Ising model on the square-kagome lattice, with J₁, J₂, J₄, J₅ and h

The infinite square-kagome lattice has sites (−1,−1), (1,−1), (−1,1), (1,1) of type A and (3,0), (0,3) of type B, repeated with periods (6,0) and (0,6), with metric R² = x² + y². Each site has a spin σ = ±1, and H = Σ J σᵢσⱼ − Σ h σᵢ, counting each pair once, with couplings labelled by symmetry class.

class | R² | example | pairs per site
1 | 4 | (−1,1) to (1,1), A–A | 2/3
2 | 5 | (1,1) to (3,0), A–B | 4/3
4 | 16 | (1,1) to (5,1), A–A | 2/3
5 | 17 | (1,1) to (−3,0), A–B | 4/3

Bound the ground-state energy per site, E₀, for (J₁, J₂, J₄, J₅, h) = (3, −2, 2, 3, 1), (4, −3, −1, 2, 3), (3, 1, −1, −1, 1), (4, 3, −3, −2, 6), (5, 5, 1, −2, 9) and (−8, 7, 4, −5, 8).

With spatial averages M = ⟨σ⟩ and C = ⟨σᵢσⱼ⟩, the energy per site is E = (2/3)J₁C₁ + (4/3)J₂C₂ + (2/3)J₄C₄ + (4/3)J₅C₅ − (2/3)hM_A − (1/3)hM_B. An inequality that holds in every state of a small cluster can be averaged over all the cluster's symmetry images. That makes it a linear constraint on these moments in any configuration, periodic or not. Below, a, b, c, … are the values on a cluster's sites, in order, and brackets give the classes of their pairs. Each step adds a constraint that the last optimum violates, and minimizes E again. The steps were picked from a wider search, with the final certificate known.

For (3, −2, 2, 3, 1), E = −(2/3)M_A − (1/3)M_B + 2C₁ − (8/3)C₂ + (4/3)C₄ + 4C₅. Term by term, E ≥ −11 at the moments (M_A, M_B, C₁, C₂, C₄, C₅) = (1, 1, −1, 1, −1, −1).
On the pair a (−1,1), b (1,1) [types AA; in class 1], L₁ = ⟨(1−a)(1−b)⟩ = 1 − 2M_A + C₁ ≥ 0. It was −2 at the last optimum; now linear programming gives E ≥ −31/3 at (0, 1, −1, 1, −1, −1).
On (−3,0), (1,1) [types BA; in class 5], L₂ = ⟨(1−a)(1−b)⟩ = 1 − M_A − M_B + C₅ ≥ 0. It was −1; now E ≥ −10 at (0, 0, −1, 1, −1, −1).
On the triangle a (1,−1), b (−3,0), c (1,1) [types ABA; ac in class 1; ab, bc in 5], ⟨(a+b+c)²⟩ = 3 + 2C₁ + 4C₅ ≥ 1, as the sum is odd, so L₃ = 1 + C₁ + 2C₅ ≥ 0. It was −2; now E ≥ −19/3 at (1, −1, 1, 1, −1, −1).
On (3,0), (1,1), (5,1) [types BAA; ab, ac in 2; bc in 4], (b+c−a)² ≥ 1 gives L₄ = 1 − 2C₂ + C₄ ≥ 0. It was −2; now E ≥ −11/3 at (1, −1, 1, 1, 1, −1).
The certificate is E + 11/3 = (1/6)L₁ + (1/3)L₂ + (11/6)L₃ + (4/3)L₄, in which no term is negative. From above, a search of periodic cells suggests σ = −1 only where x − y ≡ 1, 2 mod 3 (6-site cell). Per cell 4 of 4, 4 of 8, 4 of 4 and 4 of 8 pairs are antiparallel, and the moments are (0, 1, −1, 0, −1, 0), so E₀ = −11/3.
Relative to the ordering energy (a uniformly random configuration’s energy minus this one’s), 11/3, the gap went 200%, 182%, 173%, 73%, 0, and dropping one constraint reopens it to 9.1% (L₁), 18% (L₂), 100% (L₃) or 73% (L₄).

For (4, −3, −1, 2, 3), E = −2M_A − M_B + (8/3)C₁ − 4C₂ − (2/3)C₄ + (8/3)C₅. With L₁ to L₄, E ≥ −25/3 at (0, 1, −1, 1, 1, 0).
On (1,−1), (3,0), (1,1) [types ABA; ac in 1; ab, bc in 2], (a−b+c)² ≥ 1 gives L₅ = 1 + C₁ − 2C₂ ≥ 0. It was −2; now E ≥ −17/3 at (1, −1, 1, 1, 1, −1).
On (3,0), (1,1) [types BA; in class 2], L₆ = ⟨(1+a)(1−b)⟩ = 1 − M_A + M_B − C₂ ≥ 0. It was −2; now E ≥ −5 at (1/2, 0, 0, 1/2, 1, −1/2).
The certificate is E + 5 = (1/6)L₁ + (4/3)L₂ + (2/3)L₃ + (11/6)L₅ + (1/3)L₆ + (2/3)(1 − C₄). Take σ = −1 only at (3,0), (1,1), (5,1), (0,3), (6,3), (1,5), (5,5), (3,6), with periods (12,0), (0,12) (24-site cell). Per cell 8 of 16, 8 of 32, 0 of 16 and 24 of 32 pairs are antiparallel, which matches the optimum, so E₀ = −5.
Relative to the ordering energy, 5, the gap went 67%, 13%, 0, and dropping one constraint reopens it to 6.7% (L₁), 53% (L₂), 20% (L₃), 67% (L₅) or 13% (L₆). For general couplings the multipliers are (2J₁ + 2J₂ − 2J₅ + h)/6 on L₁, (J₅ + h − J₁ − J₂)/3 on L₂, (J₁ + J₂ + 3J₅ − h)/6 on L₃, (J₁ − 3J₂ − J₅)/6 on L₅, (J₅ − J₁ − J₂)/3 on L₆ and −2J₄/3 on (1 − C₄). Varying J₂ alone, the proof holds for −7/2 ≤ J₂ ≤ −2. Above −2 the structure is beaten by σ = −1 only where x + y ≡ 0 mod 4 (12-site cell), with moments (0, 1, −1, 0, 1, 0).

For (3, 1, −1, −1, 1), E = −(2/3)M_A − (1/3)M_B + 2C₁ + (4/3)C₂ − (2/3)C₄ − (4/3)C₅. With L₁ to L₆, E ≥ −17/3 at (0, 1, −1, −1, 1, 1).
On the sites of L₆, L₇ = ⟨(1−a)(1−b)⟩ = 1 − M_A − M_B + C₂ ≥ 0. It was −1; now E ≥ −16/3 at (0, 0, −1, −1, 1, 1).
On the sites of L₃, (a−b+c)² ≥ 1 gives L₈ = 1 + C₁ − 2C₅ ≥ 0. It was −2; now E ≥ −4 at (0, 0, −1, −1, 1, 0).
On the sites of L₅, (a+b+c)² ≥ 1 gives L₉ = 1 + C₁ + 2C₂ ≥ 0. It was −2; now E ≥ −3 at (0, 1, −1, 0, 1, 0).
The certificate is E + 3 = (1/3)L₁ + (2/3)L₈ + (2/3)L₉ + (1/3)(1 − M_B) + (1/3)(1 + C₁) + (2/3)(1 − C₄). Take σ = −1 only where x + y ≡ 0 mod 4 (12-site cell). Per cell 8 of 8, 8 of 16, 0 of 8 and 8 of 16 pairs are antiparallel, which matches the optimum, so E₀ = −3.
Relative to the ordering energy, 3, the gap went 89%, 78%, 33%, 0, and dropping one constraint reopens it to 11% (L₁), 44% (L₈) or 33% (L₉). For general couplings the multipliers are h/3 on L₁, −2J₅/3 on L₈, 2J₂/3 on L₉, h/3 on (1 − M_B), (2J₁ − 2J₂ + 2J₅ − h)/3 on (1 + C₁) and −2J₄/3 on (1 − C₄). Varying h alone, the proof holds for 0 ≤ h ≤ 2.

For (4, 3, −3, −2, 6), E = −4M_A − 2M_B + (8/3)C₁ + 4C₂ − 2C₄ − (8/3)C₅. With L₁ to L₉, E ≥ −8 at (1, −1, 1, −1, 1, 1).
On the sites of L₂, L₁₀ = ⟨(1+a)(1−b)⟩ = 1 − M_A + M_B − C₅ ≥ 0. It was −2; now E ≥ −22/3 at (1/2, 0, 0, −1/2, 1, 1/2).
The certificate is E + 22/3 = (2/3)L₁ + (7/3)L₇ + (7/6)L₈ + (5/6)L₉ + (1/3)L₁₀ + 2(1 − C₄). Take σ = −1 only at (0,−3), (6,−3), (−3,0), (1,1), (5,1), (1,5), (5,5), (−3,6), with periods (12,0), (0,12) (24-site cell). Per cell 8 of 16, 24 of 32, 0 of 16 and 8 of 32 pairs are antiparallel, which matches the optimum, so E₀ = −22/3.
Relative to the ordering energy, 22/3, the gap went 9.1%, 0, and dropping one constraint reopens it to 18% (L₁), 64% (L₇), 27% (L₈), 18% (L₉) or 9.1% (L₁₀). The simpler choice of σ = −1 only where x + y ≡ 0 mod 4 (12-site cell) has moments (0, 1, −1, 0, 1, 0), so the certificate's nonzero term is L₁₀ = 2, and it lies (1/3)·2 = 2/3 above the lower bound.

For (5, 5, 1, −2, 9), E = −6M_A − 3M_B + (10/3)C₁ + (20/3)C₂ + (2/3)C₄ − (8/3)C₅. With L₁ to L₁₀, E ≥ −25/3 at (1/2, 0, 0, −1/2, −1, 1/2).
On (1,1), (5,1) [types AA; in class 4], L₁₁ = ⟨(1−a)(1−b)⟩ = 1 − 2M_A + C₄ ≥ 0. It was −1; now E ≥ −23/3 at (1/2, 0, 0, −1/2, 0, 1/2).
The certificate is E + 23/3 = (1/2)L₁ + (10/3)L₇ + (7/6)L₈ + (5/3)L₉ + (1/3)L₁₀ + (2/3)L₁₁. Take σ = −1 only where x − y ≡ 2, 4, 9 mod 12 (12-site cell). Per cell 4 of 8, 12 of 16, 4 of 8 and 4 of 16 pairs are antiparallel, which matches the optimum, so E₀ = −23/3.
Relative to the ordering energy, 23/3, the gap went 8.7%, 0, and dropping one constraint reopens it to 13% (L₁), 87% (L₇), 26% (L₈), 39% (L₉), 8.7% (L₁₀) or 8.7% (L₁₁). As C₄ = −(1/2)L₁ − (1/2)L₇ + (1/4)L₈ + (1/4)L₉ − (1/2)L₁₀ + L₁₁, any configuration within ε of E₀ has −(3/2)ε ≤ C₄ ≤ (3/2)ε.

For (−8, 7, 4, −5, 8), E = −(16/3)M_A − (8/3)M_B − (16/3)C₁ + (28/3)C₂ + (8/3)C₄ − (20/3)C₅. With L₁ to L₁₁, E ≥ −24 at (0, 0, 1, −1, −1, 1).
On (3,0), (−1,1), (1,1) [types BAA; bc in 1; ac in 2; ab in 5], (a−b+c)² ≥ 1 gives L₁₂ = 1 − C₁ + C₂ − C₅ ≥ 0. It was −2; now E ≥ −12 at (0, 1/2, 0, −1/2, −1, 1/2).
On the sites of L₄, (a+b+c)² ≥ 1 gives L₁₃ = 1 + 2C₂ + C₄ ≥ 0. It was −1; now E ≥ −104/9 at (0, 1, 1/3, 0, −1, 2/3).
On the sites of L₂, L₁₄ = ⟨(1−a)(1+b)⟩ = 1 + M_A − M_B − C₅ ≥ 0. It was −2/3; now E ≥ −56/5 at (1/5, 3/5, 1/5, −1/5, −3/5, 3/5).
On a (0,−3), b (1,−1), c (5,−1), d (−3,0), e (3,0), f (−1,1), g (1,1), k (5,1), l (0,3), m (−1,5), o (1,5), p (5,5) [types BAABBAAABAAA], add these lines, whose means follow the arrows:
  p − (b + f) − 2(c + m) − 3(k + o) − 5g → −16M_A
  −(a + d) − 5(e + l) → −12M_B
  ck + mo − (bg + fg) → 0, in class 1
  4(eg + gl) + 2(be + fl) + ab + ce + df + ek + lm + lo → 18C₂
  2(gk + go) + bc + fm + kp + op → 8C₄
  −(ag + dg) − 2(bl + ef) → −6C₅
  ac + dm + eo + kl − 2(ep + lp) → 0, in a further class 8, with R² = 29
  ko − gp → 0, in a further class 9, with R² = 32
Over 2¹² states the least sum is −20, so L₁₅ = 10 − 8M_A − 6M_B + 9C₂ + 4C₄ − 3C₅ ≥ 0. It was −6/5; now E ≥ −32/3 at (1/2, 0, 0, −1/2, 0, 1/2).
The certificate is E + 32/3 = (8/9)L₁₁ + (16/3)L₁₂ + (4/9)L₁₅. Take σ = −1 only where x − y ≡ 2, 4, 9 mod 12 (12-site cell). Per cell 4 of 8, 12 of 16, 4 of 8 and 4 of 16 pairs are antiparallel, which matches the optimum, so E₀ = −32/3.
Relative to the ordering energy, 32/3, the gap went 125%, 13%, 8.3%, 5.0%, 0, and dropping one constraint reopens it to 14% (L₁₁), 75% (L₁₂) or 5.0% (L₁₅). The simpler choice of σ = +1 on type A and σ = −1 on type B has moments (1, −1, 1, −1, 1, −1), so the certificate's nonzero term is L₁₅ = 6, and it lies (4/9)·6 = 8/3 above the lower bound.

The searches whose results were kept took 0.4 s.